Quantum free energy of scalar vibrations on a two-dimensional net with coordination 6 and 8 at T = 1/4

The infinite net has sites A, B and C in each cell (r₁,r₂). The bonds are A–A(0,1), A–B, A–B(0,−1), A–B(0,1), A–C(−1,0), B–B(0,1), B–C, B–C(0,−1), B–C(0,1), C–C(0,1) and their translates, where a bare letter means cell 0. Each site has one displacement u, with mass 1 and a pinning energy (1/2)u². Bonds have energy ½κ(u − u′)², with κ = 1 on every bond. With ħ and Boltzmann's constant 1, bound W, the excess of the quantum over the classical free energy per mode.

Bounds are rounded outwards (lower ones down, upper ones up), and the gaps between them come from the printed numbers.

W is the mean of g = T ln(sinh y/y), y = 2√x, over the eigenvalues x = ω² of D, the matrix of force constants. As a sum of T ln(1 + x/ν²) over Matsubara frequencies ν, g(x) has derivatives of alternating sign. The absolute entries of D map the site weights (2, 3, 2) to (29, 45, 29), at most 15 times as much, so x ≤ 15, and pinning gives x ≥ 1.

Summing the squares in a row of Dᵏ gives the diagonal of D²ᵏ.
At A and C, D²: 7² + 6×1² = 55; D⁴: 55² + 3×14² + 3×12² + 3² + 8×2² + 5×1² = 4091; D⁶: 463² + 2×167² + 160² + 2×119² + 118² + 57² + 2×39² + 4×38² + 2×34² + 2×20² + 3×17² + 4×5² + 2×4² + 6×3² + 4×2² + 4×1² = 354245.
At B, D²: 9² + 8×1² = 89; D⁴: 89² + 6×14² + 2×12² + 2×3² + 4×2² + 6×1² = 9425; D⁶: 909² + 2×170² + 4×167² + 2×118² + 2×65² + 4×39² + 4×20² + 2×17² + 2×7² + 4×5² + 6×3² + 4×2² + 4×1² = 1040469.

For k = 0, 1, …, the moments mₖ = ⟨xᵏ⟩ begin 1, 23/3, 199/3, 1835/3, 5869, 173683/3, 1748959/3, 17897651/3. The means of (15 − x)xᵏ begin 22/3, 146/3, 1150/3, 3306, 90422/3, 856286/3. Those of (x − 1)xᵏ begin 20/3, 176/3, 1636/3, 15772/3, 156076/3, 525092, and with both factors 124/3, 1004/3, 8768/3, 80504/3.

A Gauss, Radau or Lobatto rule replaces the spectrum by a few weighted nodes with the same moments up to order K, fixing none, one or both ends of x's range as nodes. The others are the roots of a polynomial that is orthogonal under the weight which vanishes at those ends. The rule integrates a Hermite interpolant of g, whose remainder has one sign, so rules with a node at 1 give lower bounds and the others upper bounds.
K = 1: Lobatto gives (11/21) g(1) + (10/21) g(15) ≈ 0.0779 + 0.5959, so W ≥ 0.673.
   Gauss gives g(23/3), so W ≤ 0.784.
K = 2: Radau gives (17/117) g(1) + (100/117) g(44/5) ≈ 0.0216 + 0.7392, so W ≥ 0.760.
   Radau gives (121/138) g(73/11) + (17/138) g(15) ≈ 0.6181 + 0.1542, so W ≤ 0.773.
K = 3: Lobatto gives (83/770) g(1) + 0.8437 g(251/31) + (109/2247) g(15) ≈ 0.0160 + 0.6874 + 0.0607, so W ≥ 0.7641.
   Gauss, from the roots of 17x² − 232x + 651, gives 0.3534 g(3.948) + 0.64663 g(9.6987) ≈ 0.16792 + 0.59914, so W ≤ 0.7671.
K = 4: Radau, from the roots of 109x² − 1719x + 6211, gives 0.05702 g(1) + 0.43334 g(5.6057) + 0.509639 g(10.1649) ≈ 0.00848 + 0.26943 + 0.48807, so W ≥ 0.76598.
   Radau, from the roots of 498x² − 6287x + 15691, gives 0.28121 g(3.4250) + 0.703094 g(9.19954) + 0.015692 g(15) ≈ 0.11944 + 0.62756 + 0.01964, so W ≤ 0.76664.
K = 5: Lobatto, from the roots of 4951x² − 73714x + 246762, gives 0.04818 g(1) + 0.369419 g(5.08267) + 0.5766702 g(9.806044) + 0.0057335 g(15) ≈ 0.007169 + 0.213305 + 0.538484 + 0.007175, so W ≥ 0.76613.
   Gauss, from the roots of 787x³ − 15593x² + 89934x − 136540, gives 0.147073 g(2.38732) + 0.458661 g(6.91235) + 0.3942656 g(10.51355) ≈ 0.046576 + 0.333136 + 0.386606, so W ≤ 0.76632.
K = 6: Radau, from the roots of 15353x³ − 342583x² + 2359902x − 4851224, gives 0.032781 g(1) + 0.205963 g(3.77194) + 0.448553 g(7.79484) + 0.3127028 g(10.74697) ≈ 0.0048780 + 0.0944229 + 0.3555689 + 0.3113665, so W ≥ 0.766236.
   Radau, from the roots of 180085x³ − 3392663x² + 18364782x − 25717216, gives 0.124083 g(2.17019) + 0.415037 g(6.42119) + 0.4589181 g(10.24785) + 0.0019619 g(15) ≈ 0.036290 + 0.285533 + 0.442009 + 0.002455, so W ≤ 0.766287.

Gaps are relative to the last row's midpoint, W ≈ 0.766, and K = 9 is skipped.
K | W ≥ | W ≤ | gap/W
6 | 0.766236 | 0.766287 | 0.0067%
7 | 0.766249 | 0.766266 | 0.0022%
8 | 0.7662586 | 0.7662634 | 0.00063%
10 | 0.76626053 | 0.76626096 | 5.6×10⁻⁵%
These rules and 20 exact moments took 0.07 s. The Wigner–Kirkwood series begins 23/18 − 199/135 + 5872/1701 − 46952/4725 ≈ −6.681, with growing terms. Over a range of T, K = 8 gives:
T | W ≥ | W ≤
1 | 0.299276 | 0.299277
1/2 | 0.518687 | 0.518688
1/4 | 0.766258 | 0.766264
1/8 | 0.974220 | 0.974257
1/16 | 1.121455 | 1.121520

The derivatives of √x and ln x alternate too, so the K = 10 rules put the zero-point energy per mode at 1.355371 ≤ ⟨ω⟩/2 ≤ 1.355391. Applied to T ln(2 sinh y), which includes the classical T ln(ω/T), they give the whole free energy per mode, 1.355244 ≤ f ≤ 1.355273.